Ising model on the square-octagon lattice, with J₁, J₂, J₃, J₅, J₆ and h

The infinite square-octagon lattice consists of the integer points (x, y) with exactly one coordinate divisible by 3, with metric R² = x² + y². Each site has a spin σ = ±1, and H = Σ J σᵢσⱼ − Σ h σᵢ, counting each pair once, with couplings labelled by symmetry class.

class | R² | example | pairs per site
1 | 1 | (1,0) to (2,0) | 1/2
2 | 2 | (1,0) to (0,1) | 1
3 | 4 | (−1,0) to (1,0) | 1/2
5 | 8 | (2,0) to (0,2) | 1
6 | 9 | (−2,0) to (1,0) | 1

Bound the ground-state energy per site, E₀, for (J₁, J₂, J₃, J₅, J₆, h) = (4, 2, 1, −1, 1, 10), (12, 5, 7, −6, 5, 1) and (6, 4, −6, −6, 2, 9).

With spatial averages M = ⟨σ⟩ and C = ⟨σᵢσⱼ⟩, the energy per site is E = (1/2)J₁C₁ + J₂C₂ + (1/2)J₃C₃ + J₅C₅ + J₆C₆ − hM. An inequality that holds in every state of a small cluster can be averaged over all the cluster's symmetry images. That makes it a linear constraint on these moments in any configuration, periodic or not. Below, a, b, c, … are the values on a cluster's sites, in order, and brackets give the classes of their pairs. Each step adds a constraint that the last optimum violates, and minimizes E again. The steps were picked from a wider search, with the final certificate known.

For (4, 2, 1, −1, 1, 10), E = −10M + 2C₁ + 2C₂ + (1/2)C₃ − C₅ + C₆. Term by term, E ≥ −33/2 at the moments (M, C₁, C₂, C₃, C₅, C₆) = (1, −1, −1, −1, 1, −1).
On the pair a (1,0), b (0,1) [in class 2], L₁ = ⟨(1−a)(1−b)⟩ = 1 − 2M + C₂ ≥ 0. It was −2 at the last optimum; now linear programming gives E ≥ −25/2 at (1, −1, 1, −1, 1, −1).
On (1,0), (2,0) [in class 1], L₂ = ⟨(1−a)(1−b)⟩ = 1 − 2M + C₁ ≥ 0. It was −2; now E ≥ −17/2 at (1, 1, 1, −1, 1, −1).
On (−2,0), (1,0) [in class 6], L₃ = ⟨(1−a)(1−b)⟩ = 1 − 2M + C₆ ≥ 0. It was −2; now E ≥ −13/2 at (1, 1, 1, −1, 1, 1).
On (−1,0), (1,0) [in class 3], L₄ = ⟨(1−a)(1−b)⟩ = 1 − 2M + C₃ ≥ 0. It was −2, but (0, −1, −1, −1, 1, −1) still reaches −13/2.
On the right triangle a (−1,0), b (1,0), c (0,1) [ac, bc in class 2; ab in 3], ⟨(a+b+c)²⟩ = 3 + 4C₂ + 2C₃ ≥ 1, as the sum is odd, so L₅ = 1 + 2C₂ + C₃ ≥ 0. It was −2; now E ≥ −37/6 at (1/3, −1/3, −1/3, −1/3, 1, −1/3).
On the square a (0,−1), b (−1,0), c (1,0), d (0,1) [ab, ac, bd, cd in 2; ad, bc in 3], ⟨(a+b+c+d−1)²⟩ = 5 − 8M + 8C₂ + 4C₃ ≥ 1, so L₆ = 1 − 2M + 2C₂ + C₃ ≥ 0. It was −2/3; now E ≥ −6 at (1/2, 0, 0, 0, 1, 0).
On (1,0), (2,0), (0,2) [ab in 1; ac in a further class 4, with R² = 5; bc in 5], (a+b−c)² ≥ 1 gives 1 + C₁ − C₅ − C₄ ≥ 0. On a (0,−1), b (−1,0), c (1,0), d (2,0), e (0,1) [cd in 1; ab, ac, be, ce in 2; ae, bc in 3; ad, de in 4; bd in 6], ⟨(a+b+c+d+e−2)²⟩ = 9 − 20M + 2C₁ + 8C₂ + 4C₃ + 2C₆ + 4C₄ ≥ 1, so 4 − 10M + C₁ + 4C₂ + 2C₃ + C₆ + 2C₄ ≥ 0. Adding these two with weights 2 and 1 cancels C₄ and leaves L₇ = 6 − 10M + 3C₁ + 4C₂ + 2C₃ − 2C₅ + C₆ ≥ 0. It was −1; now E ≥ −59/10 at (3/5, 1/5, 1/5, 1/5, 1, 1/5).
The certificate is E + 59/10 = (8/5)L₁ + (17/10)L₂ + (9/10)L₃ + (3/10)L₄ + (1/10)L₇ + (4/5)(1 − C₅), in which no term is negative. From above, a search of periodic cells suggests σ = −1 only at (4,0), (0,1), (2,3), (0,5), with periods (6,−3), (3,6) (20-site cell). Per cell 4 of 10, 8 of 20, 4 of 10, 0 of 20 and 8 of 20 pairs are antiparallel, which matches the optimum, so E₀ = −59/10.
Relative to the ordering energy (a uniformly random configuration’s energy minus this one’s), 59/10, the gap went 180%, 112%, 44%, 10%, 10%, 4.5%, 1.7%, 0, and dropping one constraint reopens it to 27% (L₁), 44% (L₂), 27% (L₃), 10% (L₄) or 1.7% (L₇). For general couplings the multipliers are (J₂ + 2h − 2J₁ − 2J₃ − 4J₆)/5 on L₁, (2J₁ − 6J₂ − 3J₃ − 6J₆ + 3h)/10 on L₂, (8J₆ + h − J₁ − 2J₂ − J₃)/10 on L₃, (3J₃ + 2h − 2J₁ − 4J₂ − 4J₆)/10 on L₄, (J₁ + 2J₂ + J₃ + 2J₆ − h)/10 on L₇ and (h − J₁ − 2J₂ − J₃ − 5J₅ − 2J₆)/5 on (1 − C₅). Varying J₃ alone, the proof holds for 0 ≤ J₃ ≤ 5. Below 0 the structure is beaten by σ = +1 everywhere, with moments (1, 1, 1, 1, 1, 1). Above 5 it is beaten by σ = −1 only where x − y ≡ 1, 5 mod 9 (12-site cell), with moments (1/3, −1/3, 1/3, −1/3, 1, −1/3).

For (12, 5, 7, −6, 5, 1), E = −M + 6C₁ + 5C₂ + (7/2)C₃ − 6C₅ + 5C₆. With L₁ to L₇, E ≥ −203/10 at (−1/5, −1, 0, −1, 1, −1).
On (−1,0), (1,0), (2,0) [bc in 1; ab in 3; ac in 6], (a+b+c)² ≥ 1 gives L₈ = 1 + C₁ + C₃ + C₆ ≥ 0. It was −2; now E ≥ −183/10 at (−1/5, −1, −1, 1, 1, −1).
On a (2,0), b (0,2), c (0,1), d (1,0) [bc, da in 1; cd in 2; ab in 5], one of a = b, b ≠ c, c ≠ d, d ≠ a must fail. Their failure rates obey (1 − C₅)/2 + 2(1 + C₁)/2 + (1 + C₂)/2 ≥ 1, or L₉ = 2 + 2C₁ + C₂ − C₅ ≥ 0. It was −2; now E ≥ −29/2 at (0, −1/5, −3/5, 1/5, 1, −1).
On a (−2,0), b (0,−2), c (0,1), d (1,0) [cd in 2; ab in 5; bc, da in 6], one of a = b, b ≠ c, c ≠ d, d ≠ a must fail. Their failure rates obey (1 − C₅)/2 + 2(1 + C₆)/2 + (1 + C₂)/2 ≥ 1, or L₁₀ = 2 + C₂ − C₅ + 2C₆ ≥ 0. It was −8/5; now E ≥ −25/2 at (0, −1/3, −1/3, −1/3, 1, −1/3).
On (−2,0), (1,0), (0,2) [bc in 4; ac in 5; ab in 6], (a+b−c)² ≥ 1 gives 1 − C₅ + C₆ − C₄ ≥ 0. On a (0,−1), b (−1,0), c (1,0), d (2,0), e (0,1) [cd in 1; ab, ac, be, ce in 2; ae, bc in 3; ad, de in 4; bd in 6], ⟨(a+b+c+d+e)²⟩ = 5 + 2C₁ + 8C₂ + 4C₃ + 2C₆ + 4C₄ ≥ 1, so 2 + C₁ + 4C₂ + 2C₃ + C₆ + 2C₄ ≥ 0. Adding these two with weights 2 and 1 cancels C₄ and leaves L₁₁ = 4 + C₁ + 4C₂ + 2C₃ − 2C₅ + 3C₆ ≥ 0. It was −4/3; now E ≥ −117/10 at (1/5, −1/2, 0, 0, 1, −1/2).
On a (0,−1), b (−1,0), c (1,0), d (2,0), e (0,1), f (0,2), add these lines, whose means follow the arrows:
  −(a + b + c + d + e + f) → −6M
  3(cd + ef) → 6C₁
  ab + ac + be + ce → 4C₂
  ae + bc → 2C₃
  −3df → −3C₅
  af + bd → 2C₆
  ad + bf − (cf + de) → 0, in class 4
Over 2⁶ states the least sum is −7, so L₁₂ = 7 − 6M + 6C₁ + 4C₂ + 2C₃ − 3C₅ + 2C₆ ≥ 0. It was −6/5; now E ≥ −23/2 at (0, −1/2, 0, 0, 1, −1/2).
The certificate is E + 23/2 = (11/6)L₈ + (5/4)L₉ + (5/12)L₁₀ + (2/3)L₁₁ + (1/6)L₁₂ + (5/2)(1 − C₅). Take σ = −1 only where 2x + 3y ≡ 0, 1, 2, 3, 5, 10 mod 12 (16-site cell). Per cell 6 of 8, 8 of 16, 4 of 8, 0 of 16 and 12 of 16 pairs are antiparallel, which matches the optimum, so E₀ = −23/2.
Relative to the ordering energy, 23/2, the gap went 77%, 59%, 26%, 8.7%, 1.7%, 0, and dropping one constraint reopens it to 32% (L₈), 12% (L₉), 2.9% (L₁₀), 7.7% (L₁₁) or 1.7% (L₁₂). As C₁ = −1/2 + (1/4)L₈ + (7/16)L₉ + (1/16)L₁₀ − (1/8)L₁₁ − (1/4)(1 − C₅), any configuration within ε of E₀ has −1/2 − (3/16)ε ≤ C₁ ≤ −1/2 + (7/20)ε.

For (6, 4, −6, −6, 2, 9), E = −9M + 3C₁ + 4C₂ − 3C₃ − 6C₅ + 2C₆. With L₁ to L₁₂, E ≥ −15 at (1/3, −1/3, −1/3, 1, 1, −1/3).
On (−2,0), (1,0), (0,2) [bc in 4; ac in 5; ab in 6], (a+b−c)² ≥ 1 gives 1 − C₅ + C₆ − C₄ ≥ 0. On (2,0), (0,1), (2,3) [ab in 4; bc in 5; ac in a further class 6′, with R² = 9], (a+b−c)² ≥ 1 gives 1 − C₅ + C₄ − C₆′ ≥ 0. On a (1,0), b (2,0), c (0,1), d (3,1) [ab in 1; ac, bd in 2; ad, bc in 4; cd in 6′], ⟨(a+b+c+d−1)²⟩ = 5 − 8M + 2C₁ + 4C₂ + 4C₄ + 2C₆′ ≥ 1, so 2 − 4M + C₁ + 2C₂ + 2C₄ + C₆′ ≥ 0. Adding these three with weights 3, 1 and 1 cancels C₄ and C₆′ and leaves L₁₃ = 6 − 4M + C₁ + 2C₂ − 4C₅ + 3C₆ ≥ 0. It was −4/3; now E ≥ −127/9 at (1/3, −1/3, −1/3, 1, 1, 1/9).
On the sites of L₈, (b+c−a)² ≥ 1 gives L₁₄ = 1 + C₁ − C₃ − C₆ ≥ 0. It was −4/9; now E ≥ −27/2 at (1/2, 0, 0, 1, 1, 0).
The certificate is E + 27/2 = (7/4)L₁ + (1/2)L₂ + (9/8)L₁₃ + (11/8)L₁₄ + (13/8)(1 − C₃) + (3/2)(1 − C₅). Take σ = −1 only at (0,−1), (0,1), (2,3), (4,3), with periods (6,0), (0,6) (16-site cell). Per cell 4 of 8, 8 of 16, 0 of 8, 0 of 16 and 8 of 16 pairs are antiparallel, which matches the optimum, so E₀ = −27/2.
Relative to the ordering energy, 27/2, the gap went 11%, 4.5%, 0, and dropping one constraint reopens it to 5.6% (L₁), 11% (L₁₃) or 4.5% (L₁₄). Dropping just L₂ costs nothing. The simpler choice of σ = −1 only where y ≡ 0 mod 2 (8-site cell) has moments (0, 0, −1, 1, 1, 0), so the certificate's nonzero term is L₂ = 1, and it lies (1/2)·1 = 1/2 above the lower bound.

The searches whose results were kept took 0.4 s.